Casimir bounds for a Heisenberg magnet on the complete bipartite graph of 2 + 3 sites

Site i has spin sᵢ and spin vector Sᵢ (ħ = 1). Enclose the lowest eigenvalue E₀ of
  (a) H = S₁·S₃ + S₁·S₄ + S₁·S₅ + S₂·S₃ + S₂·S₄ + S₂·S₅, with all spins 1/2
  (b) H = S₁·S₃ + S₁·S₄ + S₁·S₅ + S₂·S₃ + S₂·S₄ + S₂·S₅, with spin 1/2 on sites 1 and 2; 3/2 on sites 3, 4 and 5
  (c) H = 2S₁·S₃ + 2S₁·S₄ + 2S₁·S₅ + 3S₂·S₃ + 3S₂·S₄ + 3S₂·S₅, with all spins 1/2
  (d) H = S₁·S₃ + S₁·S₄ + S₁·S₅ + S₂·S₃ + S₂·S₄ + S₂·S₅, with all spins 3/2

(a) Giving each term its own lowest eigenvalue, E₀ ≥ −9/2. Larger blocks can do better, and the addition of angular momenta solves some of them.

If the spins of two groups of sites add up to p ≥ q, the scalar product of their spin vectors is at least −q(p + 1). Allowing stars (a site with some of its neighbours), write H as the sum of the left sides in
  S₁·(S₃ + S₄ + S₅) ≥ −(1/2)·(5/2) = −5/4
  S₂·(S₃ + S₄ + S₅) ≥ −5/4
So E₀ ≥ −5/2 = −2.5.

For an upper bound, take the state with
  S₃ + S₄ + S₅ (spin 3/2) and S₁ + S₂ (spin 1) coupled to spin 1/2 up, with scalar product −5/2 and ⟨S₁ᶻ⟩ = ⟨S₂ᶻ⟩ = −1/6, ⟨S₃ᶻ⟩ = ⟨S₄ᶻ⟩ = ⟨S₅ᶻ⟩ = 5/18
In a group of sites at its largest spin p, Sᵢ acts as sᵢ/p times the group's spin, and an inner bond gives sᵢsⱼ. The moments follow from a rule: if spins p and q are coupled to total spin S with Sᶻ = S, the first has the mean z component [S(S+1) + p(p+1) − q(q+1)]/(2S + 2). This gives ⟨H⟩ = −5/12 − 5/12 − 5/12 − 5/12 − 5/12 − 5/12 = −5/2 = −2.5. The bounds meet, so E₀ = −5/2 = −2.5.

(b) Term by term, E₀ ≥ −15/2.

Allowing stars, write H as the sum of the left sides in
  S₁·(S₃ + S₄ + S₅) ≥ −(1/2)·(11/2) = −11/4
  S₂·(S₃ + S₄ + S₅) ≥ −11/4
So E₀ ≥ −11/2 = −5.5.

For an upper bound, take the state with
  S₃ + S₄ + S₅ (spin 9/2) and S₁ + S₂ (spin 1) coupled to spin 7/2 up, with scalar product −11/2 and ⟨S₁ᶻ⟩ = ⟨S₂ᶻ⟩ = −7/18, ⟨S₃ᶻ⟩ = ⟨S₄ᶻ⟩ = ⟨S₅ᶻ⟩ = 77/54
This gives ⟨H⟩ = −11/12 − 11/12 − 11/12 − 11/12 − 11/12 − 11/12 = −11/2 = −5.5. The bounds meet, so E₀ = −11/2 = −5.5.

(c) Term by term, E₀ ≥ −45/4.

Allowing stars, write H as the sum of the left sides in
  2S₁·(S₃ + S₄ + S₅) ≥ −2·(1/2)·(5/2) = −5/2
  3S₂·(S₃ + S₄ + S₅) ≥ −3·(1/2)·(5/2) = −15/4
So E₀ ≥ −25/4 = −6.25.

For an upper bound, take the state with
  S₃ + S₄ + S₅ (spin 3/2) and S₁ + S₂ (spin 1) coupled to spin 1/2 up, with scalar product −5/2 and ⟨S₁ᶻ⟩ = ⟨S₂ᶻ⟩ = −1/6, ⟨S₃ᶻ⟩ = ⟨S₄ᶻ⟩ = ⟨S₅ᶻ⟩ = 5/18
This gives ⟨H⟩ = 2·(−5/12) + 2·(−5/12) + 2·(−5/12) + 3·(−5/12) + 3·(−5/12) + 3·(−5/12) = −25/4 = −6.25. The bounds meet, so E₀ = −25/4 = −6.25.

(d) Term by term, E₀ ≥ −45/2.

Allowing stars, write H as the sum of the left sides in
  S₁·(S₃ + S₄ + S₅) ≥ −(3/2)·(11/2) = −33/4
  S₂·(S₃ + S₄ + S₅) ≥ −33/4
So E₀ ≥ −33/2 = −16.5.

For an upper bound, take the state with
  S₃ + S₄ + S₅ (spin 9/2) and S₁ + S₂ (spin 3) coupled to spin 3/2 up, with scalar product −33/2 and ⟨S₁ᶻ⟩ = ⟨S₂ᶻ⟩ = −9/10, ⟨S₃ᶻ⟩ = ⟨S₄ᶻ⟩ = ⟨S₅ᶻ⟩ = 11/10
This gives ⟨H⟩ = −11/4 − 11/4 − 11/4 − 11/4 − 11/4 − 11/4 = −33/2 = −16.5. The bounds meet, so E₀ = −33/2 = −16.5.